Weighted cluster bounds for the two-orbital Hubbard model on a two-dimensional net with triangles, pentagons and two sites per cell at n = 2

Spin-½ electrons move on an infinite two-dimensional lattice with sites A and B in each cell. Each site i also has a second orbital, labelled i′. Each cell's bonds, with the far end's cell offset in brackets, are of three types:
  α: A–B, B–A(1,0)
  β: A–A(1,0)
  γ: A–B(0,1)
Coordination numbers are 5 for A, and 3 for B.

  H = Σ_bonds [−t T_ij − t′ T_i′j′] + Σ_sites [U d_i + U₂ d_i′ + U′ n_i n_i′],

with T_ij = Σ_σ (c†_iσ c_jσ + h.c.), n_i = n_i↑ + n_i↓ and d_i = n_i↑ n_i↓. Here t = 1, t′ = 0.5, U = 4, U₂ = 4 and U′ = 4. There are n = 2 electrons per site, or 4 per cell, and e is the ground-state energy per site. How well do clusters of 2 to 4 sites bound e from below?

Bounds are rounded outwards (lower ones down, upper ones up), and levels are rounded down unless marked “about”. Unless stated otherwise, gaps and percentages come from the printed numbers.

Single bonds. Sharing each site's terms equally among its bonds writes H − μ Σ (n_i + n_i′), with μ = 6, as a sum of two-site operators h.
  α, 2 per cell (1 = A, 2 = B): h = −T_12 − 0.5 T_1′2′ + 0.8(d_1 + d_1′) + 0.8 n_1 n_1′ + (4/3)(d_2 + d_2′) + (4/3) n_2 n_2′ − 1.2(n_1 + n_1′) − 2(n_2 + n_2′). With N = 0 to 8 electrons the lowest levels are 0, −1.6 − 0.2√29 ≥ −2.6771, −4.7772, −5.9019, −6.5354, −5.9019, −4.7772, −1.6 − 0.2√29 ≥ −2.6771 and 0.
  β, 1 per cell (1 = A, 2 = A): h = −T_12 − 0.5 T_1′2′ + 0.8(d_1 + d_1′ + d_2 + d_2′) + 0.8(n_1 n_1′ + n_2 n_2′) − 1.2(n_1 + n_1′ + n_2 + n_2′). The levels are 0, −2.2, −2 − 0.4√26 ≥ −4.0397, −5.0148, −5.6114, −5.0148, −2 − 0.4√26 ≥ −4.0397, −2.2 and 0.
  γ, 1 per cell (1 = A, 2 = B): the same h as α.
A cell has ⟨Σ (n_i + n_i′)⟩ = 4, so e ≥ [2 × (−6.5354) − 5.6114 − 6.5354 + 6 × 4]/2 = −0.6088.

Upper bounds come from trial states. Uncorrelated sites, filled at random so as to minimize just the on-site terms, have energy 4. A Hartree–Fock state (local spins up to 0.46 per orbital, a net spin of 0.06 per site) gives e ≤ 3.0497. Separate strips holding 13/16 of the bonds, in matrix-product states of bond dimension 120, give e ≤ 3.0008. A gap is the distance from a lower bound to 3.0008, relative to the energy 4 − 3.0008 = 0.9992 gained over the uncorrelated sites.

Anderson's clusters. Averaging a ground state over the lattice's symmetries keeps its energy and gives equivalent terms equal means. So if a cluster operator h has the same total coefficient, for each type of term, as one cell of H − μ Σ (n_i + n_i′), then 2e − 4μ = ⟨h⟩, which is at least the lowest level λ of h over all sectors of particle number and Sᶻ. Each bound has its own best μ, and a cluster's means refer to a mixture of the lowest states of h with the right density. Several clusters (I, II, …) may share h, and then their λ add. In equal sharing, each of them counts once for every symmetric copy that it has per cell. The table gives the lower bound on e when each total is shared equally, and when the shares are optimized. Sites are named by position, so B10 is site B of cell (1,0).
row | sites | shape | bonds | largest sector | equal weights | optimized | gap | seconds
(a) | A00 B00 A10; A00 B00 B01 | triangle; path | 2α 1β; 1α 1γ | 400 | 1.1974 | 1.5164 | 149% | 1
(b) | A00 B00 A10; A00 A01 B01 | triangle; path | 2α 1β; 1α 1γ | 400 | 1.1600 | 1.5235 | 148% | 1
(c) | A00 A01 B01 A11 | triangle, one dangling site | 2α 1β 1γ | 4900 | 1.6623 | 1.7824 | 122% | 8

Number the sites as listed, from 1. Row (b) has bonds α 12 23, β 13 in I and α 23, γ 13 in II. In its certificate, at μ = 6.52, h is the sum over rows of the coefficient times the average of the operators.
operators | equal share | mean at equal shares (uncertified) | optimized coefficient, rounded
T_ij on α bonds, total −2:
  I: T_12, T_23 | 1/2 | 0.88 | −1.5
  II: T_23 | 1/2 | 1.29 | −0.5
T_i′j′ on α bonds, total −1:
  I: T_1′2′, T_2′3′ | 1/2 | 0.08 | −0.82
  II: T_2′3′ | 1/2 | 1.20 | −0.18
d_i on A, total 4:
  I: d_1, d_3 | 1/3 | 0.18 | 3.33
  II: d_1 | 1/3 | 0.15 | 0.69
  II: d_2 | 1/3 | 0.15 | −0.02
d_i′ on A, total 4:
  I: d_1′, d_3′ | 1/3 | 0.19 | 2.99
  II: d_1′ | 1/3 | 0.12 | 1.02
  II: d_2′ | 1/3 | 0.12 | −0.01
n_i n_i′ on A, total 4:
  I: n_1 n_1′, n_3 n_3′ | 1/3 | 0.77 | 3.27
  II: n_1 n_1′ | 1/3 | 0.91 | 0.75
  II: n_2 n_2′ | 1/3 | 0.91 | −0.02
d_i on B, total 4:
  I: d_2 | 1/3 | 0.01 | 1.1
  II: d_3 | 2/3 | 0.21 | 2.9
d_i′ on B, total 4:
  I: d_2′ | 1/3 | 0.91 | 0.97
  II: d_3′ | 2/3 | 0.17 | 3.03
n_i n_i′ on B, total 4:
  I: n_2 n_2′ | 1/3 | 0.41 | 0.93
  II: n_3 n_3′ | 2/3 | 0.84 | 3.07
n_i on A, total −6.52:
  I: n_1, n_3 | 1/3 | 0.89 | −5.65
  II: n_1 | 1/3 | 1.00 | −0.83
  II: n_2 | 1/3 | 1.00 | −0.04
n_i′ on A, total −6.52:
  I: n_1′, n_3′ | 1/3 | 0.99 | −5.04
  II: n_1′ | 1/3 | 1.00 | −1.52
  II: n_2′ | 1/3 | 1.00 | 0.04
n_i on B, total −6.52:
  I: n_2 | 1/3 | 0.23 | −2.01
  II: n_3 | 2/3 | 1.00 | −4.51
n_i′ on B, total −6.52:
  I: n_2′ | 1/3 | 1.91 | −1.57
  II: n_3′ | 2/3 | 0.99 | −4.95
The terms that leave no choice add −T_13 − 0.5 T_1′3′ on I; −T_13 − 0.5 T_1′3′ on II.
With 0, 1, 2, … electrons the lowest levels are about 0.00, −4.31, −8.14, −10.43, −12.31, −12.846, −12.852, −12.54, −11.73, −10.56, −8.94, −6.46, −3.35 on I; 0.00, −5.03, −7.46, −9.13, −10.171, −10.182, −10.189, −10.200, −10.215, −9.71, −8.54, −5.68, −0.81 on II. The proved minima give e ≥ [−12.8522 − 10.2154 + 6.52 × 4]/2 = 1.5062. A separate certificate, not shown, has less rounded coefficients, and its own minima over all particle numbers give 1.5235. Equal weights let ⟨T_2′3′⟩ in II exceed ⟨T_1′2′⟩ in I by 1.12, and the optimum brings both to about 0.73.

Reweighting (b) gains 0.3635, or 20% of its gap at equal weights. By the unrounded bounds of separate runs, reweighting only T_ij with T_i′j′ gives 32% of that gain, only n_i with n_i′ gives 25%, only d_i with d_i′ gives 18% and only n_i n_i′ gives 9%. Reweighting all but T_ij with T_i′j′ gives 62%, all but n_i with n_i′ gives 50%, all but d_i with d_i′ gives 67% and all but n_i n_i′ gives 67%.

The gap 1.4773 of (b) splits among the terms of H by the difference of their uncertified means:
term | coefficient per site | mean in the bound | in the best trial state | part of the gap
T_ij on α bonds | −1 | 0.890 | 0.773 | 0.117
T_i′j′ on α bonds | −0.5 | 0.726 | 0.570 | 0.078
T_ij on β bonds | −0.5 | 1.426 | 0.498 | 0.464
T_i′j′ on β bonds | −0.25 | 0.930 | 0.276 | 0.164
T_ij on γ bonds | −0.5 | 1.567 | 0.433 | 0.567
T_i′j′ on γ bonds | −0.25 | 1.506 | 0.415 | 0.273
d_i on A | 2 | 0.126 | 0.131 | 0.010
d_i′ on A | 2 | 0.274 | 0.231 | −0.086
n_i n_i′ on A | 2 | 0.771 | 0.817 | 0.092
d_i on B | 2 | 0.235 | 0.133 | −0.204
d_i′ on B | 2 | 0.175 | 0.198 | 0.046
n_i n_i′ on B | 2 | 0.860 | 0.838 | −0.044

Result: 1.7824 ≤ e ≤ 3.0008, a gap of 122%. The lower bound comes from row (c), by a separate certificate that is not shown. The best mean-field energy found, 3.0497, is too high by 0.0489 to 1.2673.